CN¹²⁺ at a bond length of 0.2: finding a lower bound with a short, complete proof

An electron moves around two fixed nuclei on the z axis: A, of charge 7, at z = −0.1, and B, of charge 6, at z = 0.1. Its distances are a from A and b from B. E is the ground-state energy. In atomic units, without the constant Coulomb energy between A and B,
  H = −∇²/2 + V, with V = −7/a − 6/b.
A large variational calculation gives a computed E, which guides the searches but is not used in the proofs. The task is to prove a lower bound without a basis set, and to find an upper bound.

Use the prolate spheroidal coordinates λ = 5(a + b) and μ = 5(a − b), and let p = λ² − μ², so that λ ≥ 1, −1 ≤ μ ≤ 1 and V = 10μ/p − 130λ/p. The lowest state is unique and has no nodes, so it is a function of λ and μ. With Δ = ∇²,
  |∇λ|² = 100(λ² − 1)/p, |∇μ|² = 100(1 − μ²)/p, ∇λ·∇μ = 0, Δλ = 200λ/p, Δμ = −200μ/p.

The local energy of φ = exp(−S) is
  W = Hφ/φ = V + ΔS/2 − |∇S|²/2.
For any state ψ of this form, integration by parts gives ⟨ψ|H − W|ψ⟩ = ∫|∇ψ − ψ∇φ/φ|²/2 ≥ 0, so E ≥ inf W (Barta's inequality). Here S must be finite inside the region. It may have cusps, but no kink across a surface, which would add a delta function to W. To be checked by hand, the proof must be short, so allow at most 15 terms in the numerator of W minus a constant, as one fraction in λ and μ. Limits are for ε → 0⁺. Proved bounds are rounded outwards, the window comes from the printed bounds, and its percentage is rounded up.

A beam search adds simple terms to S one at a time, within that limit, with constants sized from the variational calculation. At each step it keeps up to three forms of S, judged by their gap to the computed E and the length of the numerator, and in all it tries about 60. The steps below retrace the start of the winning form, and show in hindsight that all but the last fall short of the final bound. Each new term is compared with others that are picked afterwards, from those that do clearly worse, or from the best few of those that are too long for the search.

Start with S = αλ + βμ, for which
  W = −50α²(λ² − 1)/p − 50β²(1 − μ²)/p + 10(10α − 13)λ/p + 10(1 − 10β)μ/p.
A search over simple configurations finds a few that bound inf W from above.
  At λ = 1, μ = 1 − ε (at B), εW tends to C₁ = 50α − 50β − 60, which must not be negative.
  At λ = 2, μ = −1 (on the axis, 0.10 from A), W is W₁ = −50α² + 200α/3 + 100β/3 − 90.
So inf W ≤ W₁ + 2C₁/3 = −50α² + 100α − 130 = −80 − 50(α − 1)². Whatever the coefficients, that is at most −80.

Some candidates for a term γf, with all the coefficients optimized (computed):
  f | terms in the numerator | best γ | inf W
  μ⁴ | 10 | −0.10 | −64.9
  μ² | 7 | −0.19 | −57.8
  μ/(5 + λ) | 17 | no gain (meaning under about 1% of what is left to gain)
  μ⁵ | 11 | no gain
  λμ² | 11 | −0.24 | −66.6
  ln(λ² + μ²) | 19 | no gain
The winning form has f = μ², for which Δf = 200(1 − 3μ²)/p, so that S = αλ + βμ + γμ² and
  W = 100γ(1 − μ²)/p − 50α²(λ² − 1)/p + 10(10α − 13)λ/p + 10(1 − 10β)μ/p − 200γμ²/p − 50(1 − μ²)(β + 2γμ)²/p.
A search over simple configurations finds a few that bound inf W from above.
  At λ = 1.5, μ = −0.5 (0.10 from A), W is W₁ = −125α²/4 − 75β²/4 + 75βγ/2 − 75γ²/4 + 75α + 25β + 25γ/2 − 100.
  At λ = 2, μ = 1 (on the axis, 0.10 from B), W is W₂ = −50α² + 200α/3 − 100β/3 − 200γ/3 − 250/3.
So inf W ≤ 8W₁/11 + 3W₂/11 = −400α²/11 − 150β²/11 + 300βγ/11 − 150γ²/11 + 800α/11 + 100β/11 − 100γ/11 − 1050/11 = −1900/33 − 400(α − 1)²/11 − 50(3β − 3γ − 1)²/33. Whatever the coefficients, that is at most −57.5.

Some candidates for a term δf, with all the coefficients optimized (computed):
  f | terms in the numerator | best δ | inf W
  μ/λ | 15 | −0.023 | −57.78
  ln(λ) | 9 | −0.080 | −56.79
  μ⁴ | 10 | 0.0027 | −57.78
  λμ² | 13 | no gain
  ln(λ² + μ²) | 25 | −0.031 | −57.26
  μ⁵ | 12 | −0.0070 | −57.66
Another candidate within the limit, ln(1 + λ), does better at this step. But the winning form has f = ln(λ), for which Δf = 100(1/λ² + 1)/p, so that S = αλ + βμ + γμ² + δ ln(λ).
The winning form has one more term, 1/λ, which raises inf W to about −56.59 (computed). But no short proof is found beyond this step, so stop here.
This step's optimum has α ≈ 1.03, β ≈ 0.126, γ ≈ −0.191 and δ ≈ −0.0795. To leave room to round the coefficients, aim for E ≥ −56.9. The best bound proved along the way is E ≥ −56.65, with S = 21λ/20 + μ/8 − 19μ²/100 − 3 ln(λ)/20 − 1/(20λ), but its proof is not short enough to check by hand.

Round the coefficients to fractions one at a time, optimizing the rest again. Repeat with larger denominators, and keep the shortest proof found. With S = 1.028λ + 0.124μ − 0.19μ² − 0.08 ln(λ),
  p(V + 56.9) = 56.9λ² − 130λ + 10μ − 56.9μ²
  pΔS/2 = −4/λ² − 4 + 102.8λ − 19 − 12.4μ + 57μ²
  p|∇S|²/2 = 50(1.028 − 0.08/λ)²(λ² − 1) + 50(1 − μ²)(0.124 − 0.38μ)²
The variables separate, as p(W + 56.9) = F + G with
  F = −3.68/λ² − 8.224/λ + 48.5192 − 18.976λ + 4.0608λ²
  G = −19 − 2.4μ + 0.1μ² − 50(1 − μ²)(0.124 − 0.38μ)²
Numerically, F is lowest near λ = 1.00, at 21.70, and G near μ = 0.88, at −21.53. As p > 0, it is enough to prove F ≥ 21.6 and G ≥ −21.6.
Clearing the denominators of F,
  N = 1250λ²(F − 21.6) = −4600 − 10280λ + 33649λ² − 23720λ³ + 5076λ⁴
Put λ = 1 + w, with w ≥ 0. Then
  N = 125 + 6162w − 7055w² − 3416w³ + 5076w⁴
Rounding each coefficient down gives N ≥ 20Q, where
  Q = 6 + 305w − 355w² − 175w³ + 250w⁴
    Its terms come closest to cancelling near w = 1, so try simple squares, including some that are small there, and choose among them by linear programming:
    = 5w(1 − w)²(59 + 47w) + 6 + 10w + 15w⁴
Clearing the denominators of G,
  M = 1250(21.6 + G) = 2289 + 2890μ − 7939μ² − 5890μ³ + 9025μ⁴
Put μ = 1 − 2v, with 0 ≤ v ≤ 1. Then
  M = 375 − 10884v + 114164v² − 241680v³ + 144400v⁴
    Its terms come closest to cancelling near v = 0.78, so try simple squares, including some that are small there, and choose among them by linear programming:
    = 22(7 − 107v + 126v²)²/3 + 348v²(7 − 9v)² + 4v(1 − v²)(24 + 53v) + 47/3 + 16v/3 + 14v²/3
In the final forms, every term is a product of squares and of factors that are nonnegative in the allowed ranges, so W ≥ −56.9 everywhere, and E ≥ −56.9.

For an upper bound, try ψ = P exp(−S), with S = αλ and P a polynomial. With the parameters optimized (computed), a constant polynomial gives −55.411.
For one more term in it, 10 candidates are tried. The best, and a few of those that do clearly worse, would give:
  μ⁴: −55.748
  λ²μ²: −55.566
  λ: −55.422
  μ²: −55.842
  μ³: −55.492
Keep μ².
The other nine are tried for the next term, and are listed in the same way:
  μ⁴: −55.842
  μ: −56.038
  λ²μ²: −55.843
  λμ: −55.971
Keep μ.

Take S = 36λ/37 and P = 14 + 3μ² − 2μ. By the variational principle E ≤ ⟨WP² + |∇P|²/2⟩/⟨P²⟩, where ⟨X⟩ is the mean of X with weight exp(−2S). Here
  W = V + ΔS/2 − |∇S|²/2 = 10(6480 − 4477λ + 1369μ − 6480λ²)/(1369p)
  P² = 196 − 56μ + 88μ² − 12μ³ + 9μ⁴
  |∇P|²/2 = 200(1 − 6μ + 8μ² + 6μ³ − 9μ⁴)/p
The volume element is proportional to λ² − μ², with μ from −1 to 1 and λ from 1 to ∞. Every integrand is then a polynomial times exp(−kλ), and the integrals Aₙ of λⁿ exp(−kλ) obey Aₙ = A₀ + nAₙ₋₁/k.
With the exact means, ⟨P²⟩ ≈ 223.305 and ⟨WP² + |∇P|²/2⟩ ≈ −12512.5, which proves E ≤ −56.033.

Together, −56.9 ≤ E ≤ −56.033, a window of 0.867. The continuum starts at 0, so the state is bound, and the window is at most 1.6% of its binding energy.